Critical couplings of the finite-range well 2 − r, from Birman–Schwinger traces

In the continuum in three dimensions, H = −∇² − g v(r) (ħ = 1, mass ½), with v(r) = 2 − r for r < 1 and v = 0 beyond. Bound states with ℓ = 0 appear at couplings g₁ < g₂ < …. Bound the first two from the sums Tₙ = Σⱼ gⱼ⁻ⁿ, then repeat for ℓ = 1 and for ℓ = 2.

Bounds are rounded outwards (lower ones down, upper ones up). Percentages come from the printed numbers.

At zero energy the radial function is f, with f″ + 2f′/r = −g v f and f(0) = 1. It joins 1/r at r = 1 when the Jost function D(g) = f(1) + f′(1) vanishes. In f = Σ(−g)ⁿfₙ, with f₀ = 1, the step from v fₙ to fₙ₊₁ turns r^p into r^(p+2)/((p + 2)(p + 3)). With D = Σ(−g)ⁿdₙ, so that dₙ₊₁ = ∫₀¹ r v fₙ dr:

v f₀ = 2 − r
f₁ = r²/3 − r³/12
d₁ = 1 − 1/3 = 2/3 ≈ 0.6666667
v f₁ = 2r²/3 − r³/2 + r⁴/12
f₂ = r⁴/30 − r⁵/60 + r⁶/504
d₂ = 1/6 − 1/10 + 1/72 = 29/360 ≈ 0.08055556
v f₂ = r⁴/15 − r⁵/15 + 13r⁶/630 − r⁷/504
f₃ = r⁶/630 − r⁷/840 + 13r⁸/45360 − r⁹/45360
d₃ = 1/90 − 1/105 + 13/5040 − 1/4536 = 179/45360 ≈ 0.003946208
v f₃ = r⁶/315 − r⁷/252 + r⁸/567 − r⁹/3024 + r¹⁰/45360
f₄ = r⁸/22680 − r⁹/22680 + r¹⁰/62370 − r¹¹/399168 + r¹²/7076160
d₄ = 1/2520 − 1/2268 + 1/5670 − 1/33264 + 1/544320 = 89/855360 ≈ 0.0001040498
d₅ = 799/467026560

Decimals are shown rounded, and later steps use unrounded values. D is the determinant Π(1 − g/gⱼ) of a positive kernel, so T₁ = d₁, T₂ = d₁T₁ − 2d₂, and so on by Newton's identities:

T₂ = 4/9 − 29/180 = 17/60 ≈ 0.2833333
T₃ = 17/90 − 29/540 + 179/15120 = 247/1680 ≈ 0.1470238
T₄ = 247/2520 − 493/21600 + 179/68040 − 89/213840 = 386227/4989600 ≈ 0.07740641
T₅ ≈ 0.04081797

Positivity means Tₙ^(−1/n) < g₁ < Tₙ₋₁/Tₙ. By Bonferroni's inequalities, the first zero of D cut off at order n is a lower bound for odd n and an upper one for even n. A validated node count gives 1.89597385 < g₁ < 1.89597386, and brackets give each printed bound's relative error, from the middle of that interval.

n | Tₙ^(−1/n) | Tₙ₋₁/Tₙ | zero at order n
1 | 1.50 (21%) | none | 1.50 (21%)
2 | 1.878 (0.95%) | 2.36 (24%) | 1.968 (3.8%)
3 | 1.8946 (0.072%) | 1.928 (1.7%) | 1.8927 (0.17%)
4 | 1.89585 (0.0065%) | 1.8994 (0.18%) | 1.89608 (0.0056%)
5 | 1.895962 (0.00063%) | 1.89639 (0.022%) | 1.8959716 (0.00012%)

Four traces also define a 2×2 Ritz problem, (T₁ − gT₂)(T₃ − gT₄) = (T₂ − gT₃)², or g² − 31.49802g + 56.16622 = 0. Its roots G₁ ≈ 1.89747 and G₂ ≈ 29.601 give g₁ ≤ 1.8975, 2.2 times closer than T₃/T₄, and g₂ ≤ 29.7. Taking G₂⁻⁴ ≈ 1.30×10⁻⁶ out of T₄ raises that trace's bound from 1.895857 to g₁ ≥ 1.895865, which removes 6.8% of its error. Taking G₁⁻² ≈ 0.27775 out of T₂ gives g₂ ≥ 13.3, which is 13% below the node count's g₂ ≈ 15.230.

For ℓ = 1, the divisor is (p + 2)(p + 5) and D = f(1) + f′(1)/3:
v f₀ = 2 − r
f₁ = r²/5 − r³/18
d₁ = 1/3 − 1/9 = 2/9 ≈ 0.2222222
v f₁ = 2r²/5 − 14r³/45 + r⁴/18
f₂ = r⁴/70 − 7r⁵/900 + r⁶/972
d₂ = 1/30 − 14/675 + 1/324 = 127/8100 ≈ 0.01567901
v f₂ = r⁴/35 − 47r⁵/1575 + 239r⁶/24300 − r⁷/972
f₃ = r⁶/1890 − 47r⁷/110250 + 239r⁸/2138400 − r⁹/104976
d₃ = 1/630 − 47/33075 + 239/583200 − 1/26244 = 138367/257191200 ≈ 0.0005379927
d₄ ≈ 0.00001087895
T₂ = 4/81 − 127/4050 = 73/4050 ≈ 0.01802469
T₃ = 73/18225 − 127/36450 + 138367/85730400 = 36611/17146080 ≈ 0.002135240
T₄ ≈ 0.00047449783 − 0.00028260936 + 0.00011955394 − 0.00004351580 ≈ 0.0002679266
Then g² − 77.95849g + 554.0152 = 0, so 7.816 ≤ g₁ ≤ 7.909 and, from T₂, 22.1 ≤ g₂ ≤ 70.1.

For ℓ = 2, the divisor is (p + 2)(p + 7) and D = f(1) + f′(1)/5:
v f₀ = 2 − r
f₁ = r²/7 − r³/24
d₁ = 1/5 − 1/15 = 2/15 ≈ 0.1333333
v f₁ = 2r²/7 − 19r³/84 + r⁴/24
f₂ = r⁴/126 − 19r⁵/4200 + r⁶/1584
d₂ = 1/70 − 19/2100 + 1/720 = 167/25200 ≈ 0.006626984
v f₂ = r⁴/63 − 107r⁵/6300 + 401r⁶/69300 − r⁷/1584
f₃ = r⁶/4158 − 107r⁷/529200 + 401r⁸/7207200 − r⁹/199584
d₃ = 1/1890 − 107/220500 + 401/2772000 − 1/71280 = 30469/174636000 ≈ 0.0001744715
d₄ ≈ 2.853339×10⁻⁶
T₂ = 4/225 − 167/12600 = 19/4200 ≈ 0.004523810
T₃ = 19/31500 − 167/189000 + 30469/58212000 = 943/3880800 ≈ 0.0002429911
T₄ ≈ 0.00003239882 − 0.00002997921 + 0.00002326286 − 0.00001141336 ≈ 0.00001426911
Then g² − 145.8945g + 2167.427 = 0, so 16.271 ≤ g₁ ≤ 16.79 and, from T₂, 32.0 ≤ g₂ ≤ 129.2.

In these two cases node counts give g₁ ≈ 7.8287 and 16.359, and g₂ ≈ 27.984 and 43.347, so g₂/g₁ goes from 8.03 to 3.57 and 2.65. Bargmann's 1/T₁ now falls short of g₁ by 43% and 54%, and T₂^(−1/2) by 4.9% and 9.1%. These intervals don't order the second ℓ = 0 level and the first ℓ = 2 level, which the node count puts at g ≈ 15.230 and 16.359.